How much frustration a ferromagnet on a modulated pyrochlore lattice survives, J = (−0.25, −1, J₃, −1)

Spins 1/2 sit on an infinite pyrochlore lattice with a periodic pattern of couplings. Its 3D cell has four sites (A1 to A4), and A3(−1,0,0) is A3 shifted by (−1,0,0) cells. Each cell's twelve bonds form four symmetry classes:
class 1, J₁ = −0.25: A1–A3, A2–A4 (making dimers)
class 2, J₂ = −1: A1–A2, A1–A4, A2–A3, A3–A4 (making squares)
class 3, J₃ > 0: A1–A3(−1,0,0), A2–A4(0,−1,−1) (making dimers)
class 4, J₄ = −1: A1–A2(0,0,1), A1–A4(0,−1,0), A2–A3(−1,0,−1), A3–A4(1,−1,0) (making squares)
H = Σ J Sᵢ·Sⱼ counts each bond once, with ħ = 1. Bound J₃*, the largest J₃ at which the fully polarized state is a ground state.

Bounds are rounded outwards (lower ones down, upper ones up), and a tiny safety margin can shift even round values. Gaps and percentages come from the printed bounds.

Let p₁, p₂, p₃, p₄ average the singlet projector Π = 1/4 − S·S by class. A cell's energy exceeds the polarized state's by 0.5 p₁ + 4p₂ − 2J₃p₃ + 4p₄. Three spins obey aΠ₁₂ + bΠ₂₃ ≥ Π₁₃/(1/a + 1/b) for a, b > 0, like conductances in series. The path A1–A4(0,−1,0)–A3(−1,0,0) spans a class-3 bond. Sharing each ferromagnetic coupling among that path's symmetry copies gives 1 to each of its two class-4 bonds. So J₃* ≥ 1/(2 × 1) = 1/2.

To test magnons of long wavelength, tilt the spins by small angles proportional to u = 0, 0, 0, 0 on A1, A2, A3, A4, growing by 1, 0 and −1 per cell along the axes. A bond's Π is then proportional to (Δu)², and by class Σ(Δu)² is 0, 0, 2 × 1² = 2 and 2 × 1² = 2. So J₃* ≤ 2/2 = 1.

Each of these optimized states lies below the polarized one for J₃ over its entry, by interval arithmetic.
state | J₃* ≤
two magnons over 3000 nearby relative positions, with Bloch phases (0°, 0°, 0°) per cell | 0.980
eight unentangled spins, repeated by (1,0,1) (1,−1,−1) (0,1,0), with p₃ = 0.50 | 1.001
one 16-site cluster, repeated by (1,1,1) (1,0,2) (1,−1,−1), with p₃ = 0.73 | 0.817
one 16-site cluster joined by three 4-site gates, repeated by (1,1,1) (1,0,2) (1,−1,−1), with p₃ = 0.73 | 0.817
A search for compact bound states of three or four magnons found none that beats one magnon.

Spread the coefficients of 0.5 p₁ + 4p₂ − 2J₃p₃ + 4p₄ over a cluster to make an operator W, perhaps with added terms whose weights cancel over equivalent places. If W ≥ 0, then summing its symmetry copies shows that no state lies below the polarized one, so J₃* ≥ J₃. Here are six of 50 clusters tried with tuned weights, each the best trade-off of bound and simplicity in its size range, except II, picked as a weaker contrast:
I, A1 with its six neighbours: A1, A3(−1,0,0), A3, A2, A4, A2(0,0,1), A4(0,−1,0)
II, a class-1 bond with six of its eight neighbours: A1, A3, A2, A4, A2(0,0,1), A4(0,−1,0), A2(1,0,1), A4(1,−1,0)
III, A1 with its six neighbours and two further sites: A1, A3(−1,0,0), A3, A2, A4, A2(0,0,1), A4(0,−1,0), A1(0,−1,0), A1(0,0,1)
IV, A1 with its six neighbours and four further sites: A1, A3(−1,0,0), A3, A2, A4, A2(0,0,1), A4(0,−1,0), A3(0,−1,0), A3(0,0,1), A1(0,−1,0), A1(0,0,1)
V, A1 with its six neighbours and six further sites: A1, A3(−1,0,0), A3, A2, A4, A2(0,0,1), A4(0,−1,0), A2(0,−1,0), A4(0,0,1), A3(0,−1,0), A3(0,0,1), A1(0,−1,0), A1(0,0,1)
VI, A1 with its six neighbours and seven further sites: A1, A3(−1,0,0), A3, A2, A4, A2(0,0,1), A4(0,−1,0), A2(0,−1,0), A4(0,0,1), A3(0,−1,0), A3(0,0,1), A1(0,−1,0), A1(0,0,1), A1(−1,0,0)
The table has the best J₃ at which a search by Newton's method certified each, to 0.001, with the number of free weights in brackets.
cluster | sites | equal weights | tuned weights | added pair terms | added four-site terms | gap relative to 0.817 | seconds
I | 7 | 0.585 | 0.659 (4) | none free | none free | 19% | 0.3
II | 8 | 0.499 | 0.499 (1) | none free | none free | 39% | 0.5
III | 9 | 0.630 | 0.672 (5) | 0.678 (8) | 0.681 (26) | 17% | 2
IV | 11 | 0.644 | 0.686 (7) | 0.690 (15) | not run | 16% | 2
V | 13 | 0.630 | 0.696 (10) | 0.696 (24) | not run | 15% | 8
VI | 14 | 0.632 | 0.696 (11) | 0.697 (32) | not run | 15% | 26

At J₃ = 0.69, number the sites of V from 1 to 13 and share out these weights evenly:
Π, class 1, total 0.5: 0.37 over 1–3; −0.18 over 4–5; 0.92 over 6–9, 7–8; −0.61 over 10–12, 11–13
Π, class 2, total 4: 1.16 over 1–4, 1–5; −0.23 over 3–4, 3–5; 1.82 over 6–11, 7–10; 1.81 over 6–13, 7–12; −0.28 over 8–10, 9–11; −0.28 over 8–12, 9–13
Π, class 3, total −1.38: −0.42 over 1–2; −0.96 over 6–7
Π, class 4, total 4: 2.07 over 1–6, 1–7; 1.93 over 2–6, 2–7
Interval Cholesky factorization proves W ≥ 0.0052 outside the polarized multiplet, where it vanishes, so J₃* ≥ 0.69. The table's 0.696 comes from a separate certificate at that J₃, with the weights tuned to seven decimals.

The best lower bound is the table's entry for VI with added pair terms, whose certificate isn't printed. So 0.697 ≤ J₃* ≤ 0.817. Cluster VI closes 62% of the distance from 0.5 to 0.817. The softest single magnon found would put the threshold at 1.000, which the state of one 16-site cluster proves too high by at least 0.183.